An infinite sheet of corner-sharing squares of BaCl₂, with a cell of 11.1 bohr and model ions

The sheet has two perpendicular axes of 11.1 bohr, and each cell holds Ba at (0, 0, 0) and Cl at (1/2, 0, 0), (0, 1/2, 0), given as two fractions of those axes and a height z in bohr. The atoms are clamped model ions, with Z = 2, r_c = 2.25 for Ba, and Z = 7, r_c = 0.74 for Cl. They repel as point charges, and attract an electron by −Z[erf(2r/r_c + 2) + erf(2r/r_c − 2)]/2r. Electrons, N = 16 per cell, move in all of three-dimensional space with kinetic energy p²/2 and repulsion 1/r (atomic units). Bound the ground-state energy per cell, e, in the limit of large periodic supercells. Then do the same for a second geometry (trigonal-prismatic (1H) layer), with N = 16. That sheet has two axes of 8.4 bohr at 120°, and each cell holds Ba at (0, 0, 0) and Cl at (1/3, 2/3, 3.55), (1/3, 2/3, −3.55), given as two fractions of those axes and a height z in bohr.

Bounds are rounded outwards (lower ones down, upper ones up). Gaps, percentages and bounds on energy differences come from the printed numbers.

From below. Replace the repulsion by erf(r/s)/r with s = 2.2, which is smaller and has a positive Fourier transform. Its energy then lies above its tangent at any reference charge (Onsager). Neutralize each ion by Gaussian clouds ∝ exp(−r²/w²), with the charges Ba 2 (w = 3.8); Cl 7 (w = 1.2). The electrons become independent, and a cloud of charge q adds q erf(r/√(w² + s²))/r to its ion's potential, which makes it short-ranged:

r | 0.7 | 1 | 3 | 4 | 6
Ba | 0.44 | 0.39 | −0.11 | −0.092 | −0.018
Cl | −1.3 | −2.9 | −0.21 | −0.042 | −0.00083

The constants per cell are −N/(s√π) = −4.103 for the electrons' self-energy, −20.288 for the clouds', and 0.862 from the leftover repulsions Σqq′ erfc(d/√(w² + w′² + s²))/d between sites at distance d. They come from these pairs, at unrounded d:

pair | d | number per cell | energy
Ba–Cl | 5.550 | 4 | 0.854
Cl–Cl | 7.849 | 4 | 0.002
Ba–Ba | 11.10 | 2 | 0.005
Ba–Cl | 12.41 | 8 | 0.001
others | – | – | 7×10⁻⁵

Neumann walls can only lower the levels, so cut space at a centred slab of thickness 10. Outside it the potential exceeds −0.057, so nothing there lies below the Fermi level, −0.604. Each screened ion's potential is negative from the walls on, so adding its mirror images lowers the potential inside and makes it periodic. Those bands are certified with 4415 cosine and plane waves, where a Schur complement for the others costs 0.035, and on 36 k-points, where concavity in k costs 0.036. With both allowances they sum to at least −12.550, and the occupied ones, with all but the farthest waves' part of that complement, are:

band | parity | near k = 0 | sampled range | electrons | energy
1 | even in z | −1.281 | about −1.281 | 2 | −2.562
2 | even in z | −1.281 | about −1.281 | 2 | −2.561
3 | even in z | −0.632 | −0.635 to −0.632 | 2 | −1.266
4 | even in z | −0.631 | −0.631 to −0.628 | 2 | −1.259
5 | even in z | −0.608 | −0.612 to −0.608 | 2 | −1.219
6 | odd in z | −0.609 | −0.609 to −0.608 | 2 | −1.217
7 | odd in z | −0.607 | −0.608 to −0.607 | 2 | −1.215
8 | even in z | −0.607 | −0.607 to −0.604 | 2 | −1.213
The energies total −12.512. Concavity, the farthest waves and rounding take off another 0.038.

From above. Take Bloch orbitals that vanish on the walls (4074 waves, periodic parts frozen around each of 9 k-points). Confining the electric field to the slab can only raise its energy (Thomson), which bounds the electrostatics by an Ewald sum over mirror images, whose cores only repel. The freezing damps exchange at separation r by no more than a factor 1 − (r/18)², and what lies beyond is negative and dropped.

trial state | kinetic | ions and Hartree ≤ | exchange ≤ | e ≤ | time
unpolarized | 9.920 | −32.991 | −5.405 | −28.47 | 14 s

The lower bound depends on the clouds as follows, each with its own s. The sums list the three constants in the order above, and gaps are relative to the trial state's exchange energy.

clouds | s | constants + bands | e ≥ | gap to −28.47, over 5.405 | time
points (w = 0) | 2.2 | −4.103 − 26.158 + 0.004 − 7.266 | −37.53 | 168% | 14 s
Ba 2 (w = 3.8); Cl 7 (w = 1.2) | 2.2 | −4.103 − 20.288 + 0.862 − 12.550 | −36.08 | 141% | 15 s

At fixed clouds, s trades two losses, measured here in the best trial state: the dropped repulsion erfc(r/s)/r, mirror images included, and the energy of the density's fluctuations about its mean.

s | dropped repulsion | fluctuations | constants + bands | e ≥
0.99 | 1.26 | 4.63 | −9.118 − 28.555 + 0.568 − 1.261 | −38.37
1.5 | 2.77 | 2.20 | −6.018 − 24.816 + 0.663 − 4.003 | −34.18
2.2 | 5.23 | 1.02 | −4.103 − 20.288 + 0.862 − 12.550 | −36.08
2.8 | 7.33 | 0.608 | −3.224 − 17.259 + 1.108 − 19.233 | −38.61
3.3 | 9.00 | 0.422 | −2.735 − 15.258 + 1.390 − 23.992 | −40.60

The walls can also be moved in. The spreads are the electrons' uncertified rms z.

slab | potential outside ≥ | e ≥ (Neumann) | spread | e ≤ (Dirichlet) | spread
6 | – | no certificate | – | −27.88 | 1.05
8 | −0.19 | −36.13 | 1.01 | −28.38 | 1.17
10 | −0.057 | −36.08 | 0.997 | −28.47 | 1.23

So −34.18 ≤ e ≤ −28.47, a gap of 0.357 per electron. Per cell it is 106% of the trial exchange energy and 20% of the upper bound's size. The scan improves on the first choice, s = 2.2. At s = 1.5 the two losses make up 48.5% and 38.5% of the gap, and the band sum's allowances, 0.055 there, 1.0%, which leaves 12.0% for the rest.

The second sheet. With s = 1.7 and the clouds Ba 1 (w = 4.6) + 1 (w = 4.7); Cl 7 (w = 1.4), the pair terms include 1.377 from 6 Ba–Cl at 6.010, 0.115 from 3 Ba–Ba at 8.400 and 0.037 from 6 Ba–Cl at 10.33. In a slab of 16, the floor outside is −0.015 and the bands fill to −0.393:

band | parity | near k = 0 | sampled range | electrons | energy
1 | even in z | −1.022 | −1.022 to −1.021 | 2 | −2.042
2 | odd in z | −1.020 | −1.020 to −1.019 | 2 | −2.039
3 | even in z | −0.419 | −0.419 to −0.415 | 2 | −0.833
4 | even in z | −0.400 | −0.414 to −0.400 | 2 | −0.820
5 | odd in z | −0.397 | −0.410 to −0.397 | 2 | −0.812
6 | even in z | −0.400 | −0.408 to −0.400 | 2 | −0.807
7 | odd in z | −0.397 | −0.404 to −0.397 | 2 | −0.801
8 | odd in z | −0.395 | −0.395 to −0.393 | 2 | −0.788
The energies total −8.942. Concavity, the farthest waves and rounding take off another 0.032.

trial state | kinetic | ions and Hartree ≤ | exchange ≤ | e ≤ | time
unpolarized | 9.810 | −32.986 | −5.365 | −28.54 | 90 s

clouds | s | constants + bands | e ≥ | gap to −28.54, over 5.365 | time
points (w = 0) | 2.1 | −4.299 − 27.403 + 0.0007 − 5.806 | −37.51 | 167% | 30 s
Ba 2 (w = 4.6); Cl 7 (w = 1.4) | 1.7 | −5.310 − 21.523 + 1.486 − 8.922 | −34.27 | 107% | 33 s
Ba 1 (w = 4.6) + 1 (w = 4.7); Cl 7 (w = 1.4) | 1.7 | −5.310 − 21.520 + 1.536 − 8.974 | −34.27 | 107% | 32 s

s | dropped repulsion | fluctuations | constants + bands | e ≥
0.77 | 0.754 | 6.97 | −11.723 − 26.368 + 1.304 − 1.426 | −38.22
1.2 | 1.80 | 3.34 | −7.523 − 24.220 + 1.389 − 3.718 | −34.08
1.7 | 3.40 | 1.74 | −5.310 − 21.520 + 1.536 − 8.974 | −34.27
2.1 | 4.82 | 1.14 | −4.299 − 19.484 + 1.693 − 13.599 | −35.69
2.5 | 6.24 | 0.787 | −3.611 − 17.658 + 1.893 − 17.996 | −37.38

slab | potential outside ≥ | e ≥ (Neumann) | spread | e ≤ (Dirichlet) | spread
12 | −0.38 | −34.86 | 3.75 | −27.98 | 3.48
14 | −0.073 | −34.32 | 3.65 | −28.47 | 3.59
16 | −0.015 | −34.27 | 3.62 | −28.54 | 3.63

So −34.08 ≤ e ≤ −28.54, a gap of 0.346 per electron. Per formula unit, the second energy minus the first lies between −5.61 and 5.64, though the upper bounds alone differ by −0.07.